Weighted clusters for the SU(3) Heisenberg model on a modulated hyperoctagon lattice, J = (1, 0.6)

SU(3) spins, each with three colours, sit on an infinite hyperoctagon lattice with a periodic pattern of couplings. Its 3D cell has four sites (A1 to A4), and A3(0,0,1) is A3 shifted by (0,0,1) cells. Each cell's six bonds form two symmetry classes:
class 1, J₁ = 1: A1–A2, A3–A4 (making dimers)
class 2, J₂ = 0.6: A1–A3(0,0,1), A1–A4(0,1,1), A2–A3, A2–A4(−1,0,0) (making chains)
H = Σ J Pᵢⱼ counts each bond once. Pᵢⱼ swaps two sites' colours. Bound the ground-state energy per site, e.

Bounds are rounded outwards (lower ones down, upper ones up), and a tiny safety margin can shift even round values. Gaps and percentages come from the printed numbers.

Let p₁, p₂ be the means of ⟨P⟩ over each class. Then e = 0.5 p₁ + 0.6 p₂. The contents of Young diagrams with at most three rows show p₁ ≥ −1 on a bond and p₁ + 2p₂ ≥ −2 on a three-arm star (A1, A2, A3(0,0,1), A4(0,1,1)). Multiplying by 0.2 and 0.3 and summing gives e ≥ −0.8000.

Any state bounds e from above. These repeat a unit along the given cell vectors, perhaps with commuting or disjoint gates on top, so that interval arithmetic can evaluate them on the infinite lattice.
optimized unit | repeated by | e ≤
eight unentangled spins | (1,1,1) (1,0,0) (0,1,−1) | 10⁻⁶
two 6-site clusters | (1,1,1) (1,0,0) (0,1,−2) | −0.4463
two 6-site clusters joined by three 3-site and one 2-site gate | (1,1,3) (1,0,0) (0,1,0) | −0.4923

For Anderson's cluster bound, spread one cell's total couplings, 2 for p₁ and 2.4 for p₂, over the matching terms in a cluster, to make an operator W. Averaged over its symmetry copies, ⟨W⟩ = 4e in the ground state, so e ≥ λ/4 for its lowest eigenvalue λ. The weights can be tuned, and other terms added with weights that cancel over equivalent places, since neither changes that average. These are five of 35 clusters tried with tuned weights, each the best trade-off of bound and simplicity in its size range, except IV, picked as a weaker contrast:
I, a class-1 bond with its four neighbours: A1, A2, A3, A3(0,0,1), A4(−1,0,0), A4(0,1,1)
II, A1 with its three neighbours and four further sites: A1, A2, A3(0,0,1), A4(0,1,1), A3, A4(−1,0,0), A4(0,0,1), A3(0,1,1)
III, A1 with two of its three neighbours and six further sites: A1, A3(0,0,1), A4(0,1,1), A2(0,0,1), A2(1,1,1), A4(0,0,1), A3(0,1,1), A1(0,0,1), A1(1,1,1)
IV, A1 with two of its three neighbours and six further sites: A1, A3(0,0,1), A4(0,1,1), A2(0,0,1), A2(1,1,1), A4(−1,0,1), A3(1,1,1), A3(−1,0,1), A4(1,1,1)
V, a class-1 bond with its four neighbours and four further sites: A1, A2, A3, A3(0,0,1), A4(−1,0,0), A4(0,1,1), A4, A3(−1,0,0), A4(0,0,1), A3(0,1,1)

The table has certified lower bounds on e, with the number of free weights in brackets. The gap is from a row's best bound to the best trial state's energy, relative to 0.8590, that state's depth below the infinite-temperature energy 11/30.
cluster | sites | bonds by class | equal weights | tuned weights | added pair terms | added three-site terms | gap | seconds
I | 6 | 1+4 | −0.7001 | none free | none free | none free | 24% | <0.1
II | 8 | 3+4 | −0.7900 | −0.6720 (2) | −0.6617 (5) | −0.6587 (13) | 19% | 0.8
III | 9 | 4+4 | −0.7270 | −0.7204 (2) | −0.6827 (8) | −0.6684 (21) | 21% | 2
IV | 9 | 2+6 | −0.9112 | −0.8978 (2) | −0.8757 (6) | −0.8712 (16) | 44% | 1
V | 10 | 5+4 | −0.7600 | −0.6581 (1) | −0.6578 (2) | not run | 19% | 1
On V, tuned weights close 38% of the gap from −0.7600 and added pair terms 0.11%. The 8 sites of II beat the 9 of IV by 0.2125.

Number the sites of V from 1 to 10. Each row's terms share its weight evenly.
for | terms | equal weight | mean in a ground state of that W | tuned weight
p₁ | 1–2 | 0.4 | −0.050 | 1.5
p₁ | 3–7, 4–9, 5–8, 6–10 | 1.6 | −0.878 | 0.5
p₂ | 1–4, 1–6, 2–3, 2–5 | 2.4 | −0.673 | 2.4
Equal weights let p₁ be −0.878 on 3–7 but −0.050 on the equivalent 1–2. Tuning gives these two terms the weights 0.13 and 1.5, and both means become −0.726 in a mixture of the tuned W's lowest states. For the Young diagrams [4,3,3], [4,4,2], [5,3,2], [5,4,1], [6,2,2], W's lowest levels are −2.6324, −2.6320, −2.5364, −2.5345, −2.4393, and no other sector goes below the least of them. With these rounded weights, interval Cholesky factorization proves W ≥ −2.6324, so e ≥ −0.6581.

That optimum still tells apart operators that the lattice makes equivalent. Added terms equalize the set below.
added terms | mean beforehand | weight
P on 1–3, 1–5, 2–4, 2–6 | 0.195 | −0.05
P on 1–9, 1–10, 2–7, 2–8 | 0.248 | 0.05
The three earlier weights are now 1.53, 0.47, 2.4. With this rounding, W ≥ −2.6311, so e ≥ −0.6578, a gain of 0.0003.

So −0.6578 ≤ e ≤ −0.4923, which is 0.4923 to 0.6578 below the unentangled state's 0. Diagonalizing 8 sites with periods (1,1,0) (1,0,1) (0,1,1) gives an uncertified −0.4756, which the upper bound rules out for the infinite lattice.
uncertified mean | optimum of cluster V | best trial state | difference × coefficient in e
p₁ | −0.7016 | −0.7991 | −0.0488
p₂ | −0.5116 | −0.1547 | 0.2141
The last column adds up to 0.1653, which differs from cluster V's gap of 0.1655 owing to rounding.

Retuning cluster II, without added terms, at other values of J₂ gives these bounds, beside its uncertified means:
J₂ | e ≥ | p₁ | p₂
0 | −0.5001 | −1.00 | 0.27
0.2 | −0.5188 | −0.94 | −0.24
0.4 | −0.5816 | −0.87 | −0.37
0.8 | −0.8037 | −0.44 | −0.73
1 | −0.9604 | −0.26 | −0.83
1.4 | −1.3143 | −0.04 | −0.92
Used as a trial state at another J₂, the original ground state has energy e + (p₂)(J₂ − 0.6), which can't be below that row's bound. Since e ≤ −0.4923, J₂ = 0 gives p₂ ≤ (−0.5001 + 0.4923)/(−0.6) ≤ 0.013.